Borromean windows of AAAAB and its parts, in two-Yukawa wells

Particles move in the three-dimensional continuum at zero total momentum, with H = Σkᵢpᵢ² + gΣxᵢⱼ v(rᵢⱼ), p = −i∇ and v(r) = 2.5 exp(−2r)/r − exp(−r)/r. Here k = ħ²/2m is 1/5 for A and 1 for B, and x is 0 for AA and 1 for AB. Like particles are bosons. For AAB, AAAB and AAAAB, numbered as written, bound the critical g above which H has negative spectrum. Which can be bound while none of their parts is?

Bounds are rounded outwards (lower ones down, upper ones up), which can only narrow a proved window. The table's ratios come from the printed bounds, and are also rounded outwards.

Counting nodes at zero energy shows that p² + gv first binds at g₀ ∈ [7.5426, 7.5427]. So a pair binds at g₀(kᵢ + kⱼ)/x, which is in [9.051, 9.052] for AB.
If the kinetic energy T is at least Σaᵢⱼpᵢⱼ², with each pᵢⱼ conjugate to rᵢⱼ, then H ≥ 0 for g ≤ g₀ min(a/x). The naive shares (kᵢ + kⱼ)/(number of bodies − 1) drop each pair's overall motion, and Hall and Post's (kᵢ + kⱼ)(mᵢ + mⱼ)/Σm do not. Better still, take a simplex with squared edges Dᵢⱼ, put (Dⱼₗ − Dᵢₗ)/2Dᵢⱼ of each spectator's pₗ into pᵢⱼ, match T whenever pᵢ = −pⱼ and the rest vanish, and tune D until a is nearly proportional to x. Shares and their equations are exact rationals, used unrounded, and decimals of a/x are rounded down. In the other direction, a trial state has negative energy above g = ⟨T⟩/⟨−Σxv⟩.

AAB. For AB, the naive a/x = 3/5 gives 4.525, and Hall and Post's 0.6545 gives 4.936. Edges D₁₂ = 24 and D₁₃ = 26 give p₁₂ = (p₁ − p₂)/2 and p₁₃ = (p₁ − p₃)/2 + (1/26)p₂. Matching needs
a₁₂ + 0.4260 a₁₃ ≈ 0.4
(1/4) a₁₂ + 1.2899 a₁₃ ≈ 1.2
so T = 0.004 p₁₂² + 0.9295 (p₁₃² + p₂₃²). Now a/x ≥ 0.9295, and nothing binds up to 7.010.

AAAB. For AB, the naive a/x = 2/5 gives 3.017, and Hall and Post's 9/20 gives 3.394. Edges D₁₂ = 300 and D₁₄ = 301 give p₁₂ = (p₁ − p₂)/2 and p₁₄ = (p₁ − p₄)/2 + (1/602)(p₂ + p₃). Matching needs
(3/2) a₁₂ + 0.4967 a₁₄ ≈ 0.4
(1/2) a₁₂ + 1.5033 a₁₄ ≈ 1.2
so T ≈ 0.002647 (p₁₂² + p₁₃² + p₂₃²) + 0.7973 (p₁₄² + p₂₄² + p₃₄²). Now a/x ≥ 0.7973, and nothing binds up to 6.013.

AAAAB. For AB, the naive a/x = 3/10 gives 2.262, and Hall and Post's 12/35 gives 2.586. Edges D₁₂ = 39 and D₁₅ = 37 give p₁₂ = (p₁ − p₂)/2 and p₁₅ = (p₁ − p₅)/2 − (1/37)(p₂ + p₃ + p₄). Matching needs
2 a₁₂ + 0.5555 a₁₅ ≈ 0.4
(3/4) a₁₂ + 1.6711 a₁₅ ≈ 1.2
so T ≈ 0.0006242 (p₁₂² + p₁₃² + p₁₄² + p₂₃² + p₂₄² + p₃₄²) + 0.7178 (p₁₅² + p₂₅² + p₃₅² + p₄₅²). Now a/x ≥ 0.7178, and nothing binds up to 5.414.

Sums of correlated Gaussians (their number and time in brackets) give upper bounds. The last column is the critical g relative to the g at which one of the cluster's pairs first binds, so it is at most 1.
cluster | critical g ≥ | ≤, small basis | ≤, large basis | ratio
AAB | 7.010 | 8.312 (8, 0.09 s) | 8.227 (32, 1.0 s) | [0.774, 0.909]
AAAB | 6.013 | 7.597 (6, 0.2 s) | 7.501 (28, 3.9 s) | [0.664, 0.829]
AAAAB | 5.414 | 7.068 (6, 0.9 s) | 6.963 (28, 36 s) | [0.598, 0.770]
AAB is bound with no bound part for 8.227 < g ≤ 9.051. AAAB has negative spectrum before any pair does, but AAB is only excluded up to 7.010, so which of them binds first is undecided. AAAAB has negative spectrum before any pair does, but AAAB is only excluded up to 6.013, so which of them binds first is undecided.